Uncertainty principles compared for a Coulomb-plus-cubic potential in three dimensions

(a) A particle in three dimensions has H = −∇² + V with V = r³/2 − 10/r (ħ²/2m = 1). E₀ is its lowest energy with angular momentum ℓ = 1. Find which inequalities for the kinetic energy T bound E₀, and how well.
(b) As in (a), with ℓ = 3.

Bounds are rounded outwards (lower ones down, upper ones up). Gaps and percentages come from the rounded numbers as printed.

(a) Writing ψ = rYf(r), with Y a spherical harmonic, makes f a radial function in 5 dimensions, with ∇²f = f″ + 4f′/r and weight r⁴.

The radial field r^q has divergence (q + 4)r^(q − 1), so Cauchy–Schwarz gives 4T⟨r^(2q)⟩ ≥ (q + 4)²⟨r^(q − 1)⟩². The power means ⟨r^k⟩^(1/k) grow with k.

Hardy, q = −1. T ≥ (9/4)⟨1/r²⟩, so H ≥ U = r³/2 − 10/r + 9/(4r²), and
  r²(U + 100/9) = r⁵/2 + 100r²/9 − 10r + 9/4 = (100/9)(r − 9/20)² + r⁵/2 ≥ 0
gives E₀ ≥ −100/9 > −11.112.

Coulomb, q = 0. With s = 1/⟨1/r⟩, T ≥ 4/s², while ⟨r³⟩ ≥ s³ and ⟨1/r⟩ = 1/s. So ⟨H⟩ ≥ F = s³/2 − 10/s + 4/s², and
  s²(F + 97/16) = s⁵/2 + 97s²/16 − 10s + 4 = (s − 3/4)²(s³/2 + 3s²/4 + 27s/32 + 3477/512) + (59/512)(s − 5/4)² ≥ 0
gives E₀ ≥ −97/16 > −6.063.

Heisenberg, q = 1. With s = √⟨r²⟩, T ≥ 25/(4s²). But ⟨1/r⟩ ≥ 1/s points the wrong way for −10/r, so the minimum of s³/2 − 10/s + 25/(4s²), about −3.276, is not shown to be a bound. Numerically it lies above E₀.

Sharing T. A share α holds off the attraction, as αT − 10⟨1/r⟩ ≥ −25/(4α) by q = 0, and the rest uses q = 1, with s = √⟨r²⟩ and T ≥ 25/(4s²). The best share is near 0.92. For α = 9/10 the rest is at least F = s³/2 + 5/(8s²), and
  s²(F − 11/10) = s⁵/2 − 11s²/10 + 5/8 = s(s − 1)²(s²/2 + s + 3/2) + (9/10)(s − 5/6)² ≥ 0
gives E₀ ≥ −125/18 + 11/10 = −263/45 > −5.845.

Upper bound. The mean energy of any trial state is at least E₀. The state f = e^(−ar) has ⟨rⁿ⁺¹⟩/⟨rⁿ⟩ = (n + 5)/(2a), and kinetic energy a². So ⟨H⟩ = a² + 105/(8a³) − 5a, which has a minimum near a = 2.81, and a = 11/4 gives E₀ ≤ 121/16 + 840/1331 − 55/4 < −5.556.

A more flexible state does better. Take f = (1 − r/3)φ with φ = e^(−7r/3), so that f′/φ = 7r/9 − 8/3. Averaging over the normalized φ², ⟨rⁿ⁺¹⟩/⟨rⁿ⟩ = 3(n + 5)/14, so ⟨1/r⟩ = 7/6, ⟨r⟩ = 15/14, ⟨r²⟩ = 135/98, ⟨r³⟩ = 405/196, ⟨r⁴⟩ = 1215/343 and ⟨r⁵⟩ = 32805/4802. Then
  norm = ⟨r²/9 − 2r/3 + 1⟩ = 15/98 − 5/7 + 1 = 43/98
  kinetic = ⟨49r²/81 − 112r/27 + 64/9⟩ = 5/6 − 40/9 + 64/9 = 7/2
  potential = ⟨r⁵/18 − r⁴/3 + r³/2 − 10r/9 + 20/3 − 10/r⟩ = 3645/9604 − 405/343 + 405/392 − 25/21 + 20/3 − 35/3 = −343355/57624
and E₀ ≤ (7/2 − 343355/57624)/(43/98) < −5.603.

So −5.845 ≤ E₀ ≤ −5.603, a gap of 3.1% of the kinetic energy (7.71). Numerically (uncertified) E₀ ≈ −5.6169. On the same scale the lower bounds −11.112, −6.063 and −5.845 miss it by 71%, 5.8% and 3.0%, and the upper bounds −5.556 and −5.603 by 0.79% and 0.18%.

(b) Writing ψ = r³Yf(r), with Y a spherical harmonic, makes f a radial function in 9 dimensions, with ∇²f = f″ + 8f′/r and weight r⁸.

The radial field r^q has divergence (q + 8)r^(q − 1), so Cauchy–Schwarz gives 4T⟨r^(2q)⟩ ≥ (q + 8)²⟨r^(q − 1)⟩².

Hardy, q = −1. T ≥ (49/4)⟨1/r²⟩, so H ≥ U = r³/2 − 10/r + 49/(4r²), and
  r²(U − 3/8) = r⁵/2 − 3r²/8 − 10r + 49/4 = r(r − 3/2)²(r²/2 + 3r/2 + 27/8) + (51/8)(r − 563/408)² + 2903/26112 ≥ 0
gives E₀ ≥ 3/8 = 0.375.

Coulomb, q = 0. With s = 1/⟨1/r⟩, T ≥ 16/s², while ⟨r³⟩ ≥ s³ and ⟨1/r⟩ = 1/s. So ⟨H⟩ ≥ F = s³/2 − 10/s + 16/s², and
  s²(F − 819/400) = s⁵/2 − 819s²/400 − 10s + 16 = (s − 8/5)²(s³/2 + 8s²/5 + 96s/25 + 79/125) + (441/80)(s − 848/525)² ≥ 0
gives E₀ ≥ 819/400 > 2.047.

Heisenberg, q = 1. With s = √⟨r²⟩, T ≥ 81/(4s²). But ⟨1/r⟩ ≥ 1/s points the wrong way for −10/r, so the minimum of s³/2 − 10/s + 81/(4s²), about 3.575, is not shown to be a bound. Numerically it lies above E₀.

Sharing T. A share α holds off the attraction, as αT − 10⟨1/r⟩ ≥ −25/(16α) by q = 0, and the rest uses q = 1, with s = √⟨r²⟩ and T ≥ 81/(4s²). The best share is near 0.47. For α = 1/2 the rest is at least F = s³/2 + 81/(8s²), and
  s²(F − 119/20) = s⁵/2 − 119s²/20 + 81/8 = (s − 5/3)²(s³/2 + 5s²/3 + 25s/6 + 1919/3180) + (3872/1431)(s − 311/176)² ≥ 0
gives E₀ ≥ −25/8 + 119/20 = 113/40 = 2.825.

Upper bound. The state f = e^(−a²r²/2) has ⟨rⁿ⁺²⟩/⟨rⁿ⟩ = (n + 9)/(2a²) and ⟨r⟩ = 128/(35√π·a), and kinetic energy 9a²/2. So ⟨H⟩ = 9a²/2 + 64/(7√π·a³) − 64a/(7√π), which has a minimum near a = 1.26, and a = 5/4 gives E₀ ≤ 225/32 + 4096/(875√π) − 80/(7√π) < 3.225.

So 2.825 ≤ E₀ ≤ 3.225, a gap of 5.6% of the kinetic energy (7.19). Numerically (uncertified) E₀ ≈ 3.1950. On the same scale the lower bounds 0.375, 2.047 and 2.825 miss it by 39%, 16% and 5.1%, and the upper by 0.42%.